The monomer–dimer gas on the four-dimensional hypercubic lattice with two types of bond

The infinite four-dimensional hypercubic lattice has a site at each integer (r₁,r₂,r₃,r₄). Sites that differ by (1,0,0,0), (0,1,0,0) or (0,0,1,0) share a bond of type 1, and those that differ by (0,0,0,1) share a bond of type 2. Dimers cover bonds, no two sharing a site, with activity 3z on type 1 and z on type 2, where z = 1. Bound the pressure p = lim (ln Z)/N per site.

Bounds are rounded outwards (lower ones down, upper ones up), and the gaps between them come from the printed numbers.

By Heilmann–Lieb the matching polynomial's roots are real, with squares x ≤ 4×19 = 76, as a path continues along bonds of total weight at most 19. So p is the mean of g(x) = ½ ln(1 + x), whose derivatives alternate in sign. By Godsil, ⟨xᵏ⟩ counts closed walks of length 2k on the tree of self-avoiding paths, each outward step weighted by its activity over z.

From any site, the paths of 1, 2, … steps weigh 20, 344, 5924, 99848, 1688924, and the closed walks of 2, 4, … steps 20, 20² + 6×3×17 + 2×19 = 744, 20³ + 2×20×344 + 6×3×17² + 2×19² + 5924 = 33608, then 1673224 and 88345800.
With six rings of 4 bonds per cell, of total weight 270, the mean first departs from that on the tree of all non-reversing paths at k = 4: 1675384 − 8×270 = 1673224.

For k = 0, 1, …, the moments mₖ = ⟨xᵏ⟩ begin 1, 20, 744, 33608, 1673224, 88345800, 4852271040, 274162565424. The means of (76 − x)xᵏ begin 56, 776, 22936, 880984, 38819224, 1862009760.

A Gauss, Radau or Lobatto rule replaces the spectrum by a few weighted nodes with the same moments up to order K, fixing none, one or both ends of x's range as nodes. The others are the roots of a polynomial that is orthogonal under the weight which vanishes at those ends. The rule integrates a Hermite interpolant of g, whose remainder has one sign, so rules with a node at 0 give lower bounds and the others upper bounds.
K = 1: Lobatto gives (14/19) g(0) + (5/19) g(76), so p ≥ 0.571.
   Gauss gives g(20), so p ≤ 1.523.
K = 2: Radau gives (43/93) g(0) + (50/93) g(186/5), so p ≥ 0.979.
   Radau gives (392/435) g(97/7) + (43/435) g(76) ≈ 1.216 + 0.215, so p ≤ 1.431.
K = 3: Lobatto gives 0.3914 g(0) + 0.565305 g(2867/97) + 0.04331 g(76) ≈ 0 + 0.9666 + 0.0941, so p ≥ 1.060.
   Gauss, from the roots of 43x² − 2341x + 14828, gives 0.6814 g(7.318) + 0.3186 g(47.12) ≈ 0.722 + 0.617, so p ≤ 1.339.
K = 4: Radau, from the roots of 3707x² − 264379x + 3605656, gives 0.2984 g(0) + 0.49587 g(18.370) + 0.20569 g(52.949) ≈ 0 + 0.7348 + 0.4101, so p ≥ 1.144.
   Radau, from the roots of 5330x² − 246381x + 1231121, gives 0.60999 g(5.6996) + 0.36977 g(40.526) + 0.02024 g(76) ≈ 0.58012 + 0.68894 + 0.04396, so p ≤ 1.314.
K = 5: Lobatto, from the roots of x² − 62.935x + 724.85, gives 0.2667 g(0) + 0.4696 g(15.18) + 0.2539 g(47.76) + 0.009817 g(76) ≈ 0 + 0.654 + 0.493 + 0.021, so p ≥ 1.168.
   Gauss, from the roots of 269021x³ − 23761965x² + 510775704x − 1577869888, gives 0.49527 g(3.699) + 0.36377 g(28.00) + 0.14096 g(56.63) ≈ 0.3832 + 0.6125 + 0.2857, so p ≤ 1.282.

Gaps are relative to the last row's midpoint, p ≈ 1.23.
K | p ≥ | p ≤ | gap/p
6 | 1.196 | 1.272 | 6.2%
7 | 1.205 | 1.258 | 4.3%
8 | 1.216 | 1.253 | 3.0%
9 | 1.220 | 1.247 | 2.2%
These rules and 9 exact moments took 2 s. The Mayer series begins 10 − 186 + 16804/3 − 209153 ≈ −203728, with growing terms. Over a range of z, K = 8 gives:
z | p ≥ | p ≤
1/4 | 0.7197 | 0.7236
1/2 | 0.957 | 0.973
1 | 1.216 | 1.253
2 | 1.488 | 1.560
4 | 1.767 | 1.883
10 | 2.141 | 2.326

The covered share of the sites is ρ = ⟨zx/(1 + zx)⟩. Its derivatives in x alternate too, and the rules without the top node are Padé approximants. These are the first few.
ρ ≤ 20z/(1 + 20z) ≤ 0.9524
ρ ≥ 100z/(5 + 186z) ≥ 0.5235
ρ ≤ (860z + 14828z²)/(43 + 2341z + 14828z²) ≤ 0.9115
ρ ≥ (74140z + 2529572z²)/(3707 + 264379z + 3605656z²) ≥ 0.6721
K = 9 gives 0.775 ≤ ρ ≤ 0.841. The Bethe approximation, which ignores rings, gives p ≈ 1.2332, and that is not excluded by the bounds.